Closed-walk bounds for the Γ-matrix Kitaev model on a 4/13-depleted square lattice, K = (3, 3, 2)

Spins 3/2, each with five anticommuting Hermitian matrices Γ that square to 1, sit on an infinite square lattice with 4/13 of its sites removed. Its 2D cell has nine sites (A, B1 to B4, C1 to C4), and C1(−1,0) is C1 shifted by (−1,0) cells. Each cell's twelve bonds form three symmetry classes:
class 1, K₁ = 3: B1–C4, B2–C1, B3–C3, B4–C2 (making dimers)
class 2, K₂ = 3: A–C1(−1,0), A–C2, A–C3(0,−1), A–C4(−1,−1) (making four-arm stars)
class 3, K₃ = 2: B1–B2, B1–B3, B2–B4, B3–B4 (making squares)
A site uses a different Γ for each of its bonds in H = Σ K ΓᵢΓⱼ. Bound the ground-state energy per site, e, without assuming a flux sector.

Bounds are rounded outwards (lower ones down, upper ones up), and any percentage after “over” down. Gaps come from the printed bounds.

Kitaev's mapping turns H into free Majorana fermions with conserved bond signs uᵢⱼ = −uⱼᵢ = ±1. For the best signs, e = −⟨|ε|⟩/2, averaged over the eigenvalues ε of Mᵢⱼ = iKuᵢⱼ. Row sums show |ε| ≤ 12. The moments μₙ = ⟨εⁿ⟩ count closed walks, and odd loops cancel against their reverses. Let w₁ be the mean product of iu around these loops, from −1 (π flux) to 1:
w₁: B1–B2–B4–B3, one square a cell
With ΣK² = 36 at A, 17 at B1 and 18 at C1,
  μ₂ = 176/9
  μ₄ = 2024/3 + (128/9)w₁
  μ₆ = 251360/9 + (3328/3)w₁
  μ₈ = 1248168 + (568832/9)w₁

Cauchy–Schwarz gives e ≥ −√μ₂/2 ≥ −2.2111. An even polynomial that touches t = |ε| from above at 3 and 7 uses more:
  53361 + 9223t² − 137t⁴ + t⁶ − 42000t = (t − 3)²(t − 7)²(121 + 20t + t²) ≥ 0.
Averaging gives 42000⟨|ε|⟩ ≤ 1522993/9 − (7552/9)w₁, which is at most 1530545/9, at w₁ = −1. So e ≥ −306109/151200 > −2.0246.

For a trial sector, take u = 1 along each bond as listed, but −1 on B1–B2 and B3(0,1)–B4(0,1), repeated by (1,1) and (1,−1). Then w₁ = −1, and this sector has μ₄ = 5944/9 and μ₆ = 241376/9. Hölder's inequality gives e ≤ −√(μ₂³/μ₄)/2 ≤ −1.6825, and polynomials under |ε| of degree 8, 12, 16, 20 and 60 give −1.8642, −1.9243, −1.9493, −1.9589 and −1.9678. An uncertified band sum is −1.9684.

Any even polynomial above |ε| on [0, 12] bounds e from below once every loop is given its worst flux. A linear program picks one of each degree, and Sturm's theorem checks it. The last two columns describe the uncertified optimum, and like the gap they use the loop relations.
degree | loop types | e ≥ | with loop relations | relative gap to −1.9678 | touches at t | w₁
2 | 0 | −2.2111 | −2.2111 | 12% | 4.4 | –
4 | 1 | −2.1501 | −2.1501 | 9.3% | 4.2, 12.0 | −1
6 | 1 | −2.0193 | −2.0193 | 2.6% | 2.7, 6.5 | −1
8 | 1 | −2.0130 | −2.0130 | 2.3% | 2.6, 6.4, 12.0 | −1
10 | 2 | −1.9803 | −1.9803 | 0.64% | 1.8, 4.6, 6.9 | −1
12 | 3 | −1.9794 | −1.9794 | 0.59% | 1.8, 4.6, 6.9, 12.0 | −1
14 | 4 | −1.9758 | −1.9758 | 0.41% | 1.7, 4.3, 5.8, 7.0 | −1
16 | 8 | −1.9756 | −1.9755 | 0.39% | 1.7, 4.2, 5.6, 7.0 | −1
18 | 14 | −1.9743 | −1.9720 | 0.21% | 1.4, 2.7, 4.6, 6.6, 7.1 | −1
20 | 24 | −1.9743 | −1.9719 | 0.21% | 1.4, 2.7, 4.6, 6.6, 7.1 | −1
The 522 loop relations at degree 20 are among the linear inequalities that follow when two loops' signs fix that of a third.

The best lower bound is the table's entry for degree 20 with loop relations, from a separate polynomial that isn't printed. So −1.9719 ≤ e ≤ −1.9678. At degree 20 with the loop relations, w₁ ≥ −0.35 would force e ≥ −1.9677, so over 67% of those squares have π flux.